Bounds on ground-state correlations in the spinless t–V model on the chain of face-sharing octahedra at n = 2/3

Spinless fermions move on an infinite one-dimensional lattice with sites A, B and C in each cell. Each cell's bonds, with the far end's cell offset in brackets, are of two types:
  α (in triangles): A–B, A–C, B–C, with t = 1, V = −1
  β (between triangles): A–B(1), A–C(1), B–A(1), B–C(1), C–A(1), C–B(1), with t = 0.25, V = −0.25
Each site has six bonds.

  H = Σ_bonds [−t T_ij + V n_i n_j],

with T_ij = c†_i c_j + h.c. and n_i = c†_i c_i. There are n = 2/3 fermions per site, or 2 per cell, and e is the ground-state energy per site. What can be proved about ⟨n(A0) n(B1)⟩ and ⟨T(A0,B1)⟩ and about other local means, in any ground state averaged over the translations and point symmetries of H? Sites are named by position, so B1 is site B of cell 1.

Bounds and proved ranges are rounded outwards (lower ends down, upper ends up), and a tiny safety margin can shift even round values. Percentages and ratios come from the printed numbers.

The state's expectation values (moments) have the given density, and obey four more kinds of constraint. Minimizing and maximizing a mean over all symmetric moments that do so is a semidefinite program, whose dual certifies the range.

Positivity: ⟨O†O⟩ ≥ 0 for every O on one bond, and for all linear combinations of the following. Operators are taken from windows: those of radius 0 to 5, counted in bonds, around the sites A0 B0 C0 A1 B1 hold 5, 12, 18, 24, 30 and 36 sites. The largest supplies c_i. That of radius 1 supplies n_i; c†_i c_j; c_i c_j; ñ_i c_j; ñ_i c_l. Here a pair i, j is a bond; l is two bonds from i; ñ_i = n_i − ½. Adjoints are included. Positivity is also imposed for all O on the sites A0 B0 C0 A1 B1 C1. These involve 452 moments and give e ≥ −1.111532.

Energy: a ground state lies below every trial state. Uncorrelated sites, filled at random, have energy −2/3. A Hartree–Fock state in a quadrupled cell (densities that differ by up to 0.54 on equivalent sites) gives e ≤ −1.077752. A matrix-product state of bond dimension 16 gives e ≤ −1.090547. Large domains of trial states with densities 1/3 and 1 give e ≤ −1.111499. So the moments' energy is held below −1.111499.

Stationarity: ⟨[H, O]⟩ = 0 for every number-conserving O. A search among O of low degree gave seven independent equations with no new moments, raising the bound to −1.111527.

Stability: the state is a ground state of H − μN for some chemical potential μ, so ⟨O†[H − μN, O]⟩ ≥ 0. This is imposed for linear combinations of one-site operators from the window of radius 1. Since μ is unknown, they have to conserve N. For Hermitian O it is the sum rule ⟨[O, [H, O]]⟩ ≥ 0:
  O = n(A0) gives 2⟨T(A0,B0)⟩ + ⟨T(A0,B1)⟩ ≥ 0.

The table has the proved ranges as constraints are added, and then as some are weakened again.
constraints | ⟨n(A0) n(B1)⟩ | ⟨T(A0,B1)⟩ | seconds
single bonds and energy | 0.3333 to 0.6667 | −0.2958 to 0.6667 | <0.1
positivity and energy | 0.5557 to 0.5575 | 0.0000 to 0.0029 | 14
+ stationarity | 0.5559 to 0.5572 | 0.0000 to 0.0023 | 14
+ stability | 0.5559 to 0.5572 | 0.0000 to 0.0023 | 15
all four, with the mean-field ceiling −1.077752 | 0.3886 to 0.6099 | −0.0001 to 0.2370 | 11
no energy ceiling | 0.3333 to 0.6667 | −0.0001 to 0.3636 | 7
no energy ceiling and no stability | 0.3333 to 0.6667 | −0.3716 to 0.3636 | 9
For ⟨T(A0,B1)⟩, stationarity narrows the range by 21%. With no ceiling it is 158 times as wide, and there stability cuts 51% of the range.

With all constraints, the proved ranges are these, beside uncertified values.
mean | bonds apart | proved range | best trial state | mean field
⟨T(A0,B1)⟩ | 1 | 0.0000 to 0.0023 | 0.00003 | 0.1056
⟨T(A0,B0)⟩ | 1 | 0.3321 to 0.3330 | 0.3329 | 0.3333
⟨T(A0,A2)⟩ | 2 | −0.0023 to 0.0018 | 0.0000 | 0.0000
⟨T(A0,A1)⟩ | 2 | −0.0040 to 0.0002 | 0.00001 | −0.2111
⟨T(A0,B2)⟩ | 2 | −0.0012 to 0.0010 | 0.0000 | 0.0000
⟨n(A0) n(B1)⟩ | 1 | 0.5559 to 0.5572 | 0.5571 | 0.4403
⟨n(A0) n(B0)⟩ | 1 | 0.4995 to 0.5003 | 0.5000 | 0.4715
⟨n(A0) n(A2)⟩ | 2 | 0.5534 to 0.5562 | 0.5556 | 0.3695
⟨n(A0) n(B2)⟩ | 2 | 0.5536 to 0.5559 | 0.5555 | 0.3709
⟨n(A0) n(A1)⟩ | 2 | 0.5508 to 0.5526 | 0.5525 | 0.4280

The ranges prove, for instance, ⟨n(A0) n(B1)⟩ > ⟨n(A0) n(B0)⟩, ⟨n(A0) n(A2)⟩ > ⟨n(A0) n(A1)⟩ and ⟨n(A0) n(B2)⟩ > ⟨n(A0) n(A1)⟩. They exclude the mean-field value of 8 of these means. The energy itself is known to 0.0063% of the 0.444832 gained over the uncorrelated sites: −1.111527 ≤ e ≤ −1.111499.